Delsarte–Yudin bounds for 41 particles on the sphere S³ with the attractive–repulsive power law r³ − 5r

N = 41 classical particles lie on the unit sphere in ℝ⁴, and r is the chord between two. The energy E sums r³ − 5r over all 820 pairs, and E₀ is its minimum. Particles may coincide.

Bounds are rounded outwards (lower ones down, upper ones up). Gaps and the slack on the trial come from the printed bounds.

Write r³ − 5r as f(t), with t = x·y = 1 − r²/2. The zonal polynomials of S³ are P₁ = t, P₂ = (4t² − 1)/3, P₃ = 2t³ − t, P₄ = (16t⁴ − 12t² + 1)/5, P₅ = (16t⁵ − 16t³ + 3t)/3, … By the addition theorem, each structure factor S_k = 1 + (2/41) Σ_pairs P_k(t) is a sum of squares. For h = Σ c_k P_k,
E = 840.5 c₀ − 20.5 h(1) + Σ_pairs (f − h) + 20.5 Σ_(k≥1) c_k S_k,
so E₀ ≥ 840.5 c₀ − 20.5 h(1) if h ≤ f and c₁, c₂, … ≥ 0. Numerically f = −3.69 − 0.259 P₁ + 1.82 P₂ + 0.586 P₃ + 0.319 P₄ + 0.205 P₅ + 0.145 P₆ + … The negative P₁ term rules out h = f.

Linear programs find h, and interval arithmetic proves h ≤ f. The dual optimum (uncertified) gives a particle w partners at each contact point t, and its first negative S_k shows the least degree worth trying next.
degree | t (w) with w ≥ 0.01 | f(t) | lower bound | next S_k ≤ −0.002 (k ≤ 20) | seconds
1 | 0.167 (40) | −4.303 | −3529 | S₂ = −11 | 0.02
2 | 0.481 (40) | −4.037 | −3311 | S₃ = −9.3 | 0.05
3 | −0.098 (17.6), 0.637 (22.4) | −4.155, −3.642 | −3171.8 | S₄ = −1.4 | 0.04
4 | −0.025 (19.3), 0.668 (20.7) | −4.224, −3.533 | −3170.4 | S₅ = −3.9 | 0.03
5 | 0.114 (24.4), 0.757 (15.6) | −4.297, −3.147 | −3156.3 | S₆ = −4.7 | 0.03
7 | −0.147 (11.5), 0.36 (17.9), 0.793 (10.6) | −4.098, −4.209, −2.951 | −3151.5 | S₈ = −1.5 | 0.05
9 | −0.212 (7.6), 0.144 (11.6), 0.504 (12.7), 0.82 (8.1) | −4.011, −4.302, −3.992, −2.784 | −3149.9 | S₁₅ = −0.72 | 0.05
15 | −0.194 (8.4), 0.174 (11.6), 0.52 (12.1), 0.823 (7.8) | −4.036, −4.303, −3.958, −2.764 | −3149.9 | S₁₆ = −1.6 | 0.06
20 | −0.227 (6.8), 0.087 (9.6), 0.362 (7), 0.546 (8.8), 0.821 (7.8) | −3.988, −4.289, −4.207, −3.899, −2.777 | −3149.8 | – | 0.08

The best of 300 descents has, numerically, 5 kinds of site (12 + 12 + 12 + 4 + 1), with t from −0.693 to 0.829. Its S_k start 11, 0.21, 0.34, 0.026, 0.18, 0.092. Its verified energy gives −3149.8 ≤ E₀ ≤ −3124.9. Random positions average −3022.8, so the correlation energy (the amount that the upper bound saves) is 102.1. Relative to the correlation energy, the gap is 396% at degree 1, 182% at 2, 46% at 3, 45% at 4, 31% at 5, 26% at 7, 24% at 9, 24% at 15 and 24% at 20.

A short certificate is exactly
h = −3.779 + 1.38 P₂ + 0.94 P₃ + 0.25 P₅ + 0.04 P₆ + 0.03 P₇,
with h ≤ f proved on 12 subintervals. It has h(1) = −1.139 against f(1) = 0, so E₀ ≥ −3152.9. Its slack on the trial is 28.0. From unrounded values, the S_k supply 48.9% of that, including S₂ (21.5%), S₃ (23.6%) and S₅ (3.4%). The table shares out the rest, assigning the trial's pairs to the nearest local minimum of f − h.
t | P₂, P₃, P₅, P₆, P₇ | f | h | pairs | share of slack
−0.137 | −0.308, 0.132, −0.124, −0.082, 0.112 | −4.111 | −4.111 | 282 | 45.0%
0.318 | −0.199, −0.254, 0.164, 0.096, −0.069 | −4.246 | −4.249 | 334 | 3.5%
0.792 | 0.503, 0.202, −0.196, −0.232, −0.175 | −2.957 | −2.959 | 204 | 2.6%

The same h gives E₀ ≥ −1.8895N² + 0.5695N for every N.
N | lower | upper
39 | −2851.8 | −2826.4
40 | −3000.5 | −2973.8
41 | −3152.9 | −3124.9
42 | −3309.2 | −3279.7
43 | −3469.2 | −3438.3